The order of the low levels of LiHeH₂⁵⁺ (line with spacings R, 2R and R, R = 1.25 bohr)

Two electrons move in the continuum around fixed nuclei: He, Li, H(1) and H(2) lie on a line in that order, with spacings R, 2R and R, where R = 1.25. In atomic units Ĥ = h₁ + h₂ + 1/r₁₂, with h = −∇²/2 − 2/r_He − 3/r_Li − 1/r_H(1) − 1/r_H(2). Energies omit the nuclear repulsion, 1/1.25 + 6/1.25 + 3/2.5 + 2/3.75 + 3/3.75 + 2/5 ≈ 8.533. The point group is C∞v, of whose rotations about the z axis only multiples of 45° are used to sort the states. Levels are numbered 1¹Σ⁺, 2¹Σ⁺, … in each sector. How much of their order can be proved?

Bounds are rounded outwards (lower ones down, upper ones up). Gaps come from the printed numbers.

The states of h below −1.45 are counted by the eigenvalues above 1 of its Birman–Schwinger kernel. Expanding that in 1540 Sturmians, with a bound on the rest, shows that eigenvalue number 19 is at most 0.951, so there are only 18: 8×σ + 4×π + δ. Gaussian orbitals |i⟩ approximate those, and 4×σ + 2×π more allow for correlation. Bounds on their residuals prove h ≥ Σ eᵢ|i⟩⟨i| − 1.45(1 − P), where P projects on all 26. These are the main ones used below, with their radius about the centre of charge, their mean inverse distance from each kind of centre (which shows where they sit) and their e:

orbital | √⟨r²⟩ | ⟨1/r_He⟩ | ⟨1/r_Li⟩ | ⟨1/r_H(1)⟩ | ⟨1/r_H(2)⟩ | e
1σ | 0.869 | 0.90 | 2.91 | 0.39 | 0.26 | −6.826
2σ | 1.79 | 2.10 | 1.05 | 0.29 | 0.21 | −4.531
3σ | 1.93 | 0.36 | 0.62 | 1.00 | 0.58 | −3.034
1π | 1.63 | 0.72 | 0.91 | 0.35 | 0.24 | −2.996
4σ | 2.3 | 0.41 | 0.65 | 0.75 | 0.68 | −2.561
5σ | 2.2 | 0.71 | 0.66 | 0.43 | 0.41 | −2.198
2π | 2.3 | 0.52 | 0.53 | 0.44 | 0.31 | −2.063

Without repulsion a configuration has its bare energy, the sum of its e. A state with an electron outside P is only known to lie above −6.826 − 1.45 = −8.276, a ceiling on every bound from these orbitals. Bazley's projection restores part of the repulsion: by Cauchy–Schwarz, 1/r₁₂ is at least the operator that is (Q r₁₂ Q)⁻¹ on a set Q of configurations and 0 elsewhere, so that replacement lowers every level. Here Q holds all 676 products, and the true Ĥ in the same space gives upper bounds (25 s). Each gap is relative to the level's distance below the one-electron ion at −6.824.

level | leading configuration (uncertified) | its bare energy | lower | upper | gap
1¹Σ⁺ | (1σ)² 95% | −6.826 − 6.826 = −13.652 | −12.135 | −12.002 | 2.6%
1³Σ⁺ | 1σ 2σ over 99% | −6.826 − 4.531 = −11.357 | −10.587 | −10.572 | 0.40%
2¹Σ⁺ | 1σ 2σ 94% | −6.826 − 4.531 = −11.357 | −10.357 | −10.276 | 2.3%
2³Σ⁺ | 1σ 3σ 91% | −6.826 − 3.034 = −9.860 | −9.403 | −9.396 | 0.27%
3¹Σ⁺ | 1σ 3σ 85% | −6.826 − 3.034 = −9.860 | −9.385 | −9.372 | 0.51%
1³Π | 1σ 1π 97% | −6.826 − 2.996 = −9.822 | −9.090 | −9.068 | 0.98%
1¹Π | 1σ 1π 93% | −6.826 − 2.996 = −9.822 | −9.014 | −8.968 | 2.1%
3³Σ⁺ | 1σ 4σ 88% | −6.826 − 2.561 = −9.387 | −8.874 | −8.861 | 0.64%
4¹Σ⁺ | 1σ 4σ 78% | −6.826 − 2.561 = −9.387 | −8.810 | −8.772 | 2.0%
4³Σ⁺ | 1σ 5σ 77% | −6.826 − 2.198 = −9.024 | −8.503 | −8.471 | 1.9%
5¹Σ⁺ | 1σ 5σ 70% | −6.826 − 2.198 = −9.024 | −8.501 | −8.467 | 2.1%
2³Π | 1σ 2π 92% | −6.826 − 2.063 = −8.889 | −8.430 | −8.401 | 1.8%
2¹Π | 1σ 2π 92% | −6.826 − 2.063 = −8.889 | −8.428 | −8.396 | 2.0%

The same calculation puts every other level at −8.340 or above, so exactly 5·1 + 2·2 + 4·3 + 2·6 = 33 states lie lower, counting each level's spin and spatial degeneracy. The proved order is 1¹Σ⁺ < 1³Σ⁺ < 2¹Σ⁺ < 2³Σ⁺ < 3¹Σ⁺ < 1³Π < 1¹Π < 3³Σ⁺ < 4¹Σ⁺ < {4³Σ⁺, 5¹Σ⁺} < {2³Π, 2¹Π}, with overlapping enclosures in braces.

Separate Temple–Lehmann bounds with correlated Gaussians narrow 1¹Σ⁺ to [−12.0122498, −12.0122302], 1³Σ⁺ to [−10.5731554, −10.5731097] and 1³Π to [−9.072236, −9.071693].

Where one configuration makes up at least half of both a triplet and a singlet of the same symmetry, the best of these enclosures test Hund's rule. The means are those of the pure configuration in each spin:

configuration | levels | ⟨r₁₂⟩ | ⟨1/r₁₂⟩ | singlet − triplet | lower level
1σ 2σ | 1³Σ⁺, 2¹Σ⁺ | 1.41, 1.22 | 0.801, 1.11 | [0.2161097, 0.2971554] | triplet
1σ 3σ | 2³Σ⁺, 3¹Σ⁺ | 2.29, 2.27 | 0.520, 0.589 | [0.011, 0.031] | triplet
1σ 1π | 1³Π, 1¹Π | 1.49, 1.37 | 0.794, 0.950 | [0.057693, 0.104236] | triplet
1σ 4σ | 3³Σ⁺, 4¹Σ⁺ | 2.48, 2.46 | 0.519, 0.610 | [0.051, 0.102] | triplet
1σ 5σ | 4³Σ⁺, 5¹Σ⁺ | 2.09, 2.07 | 0.609, 0.666 | [−0.030, 0.036] | undecided
1σ 2π | 2³Π, 2¹Π | 2.25, 2.25 | 0.520, 0.531 | [−0.027, 0.034] | undecided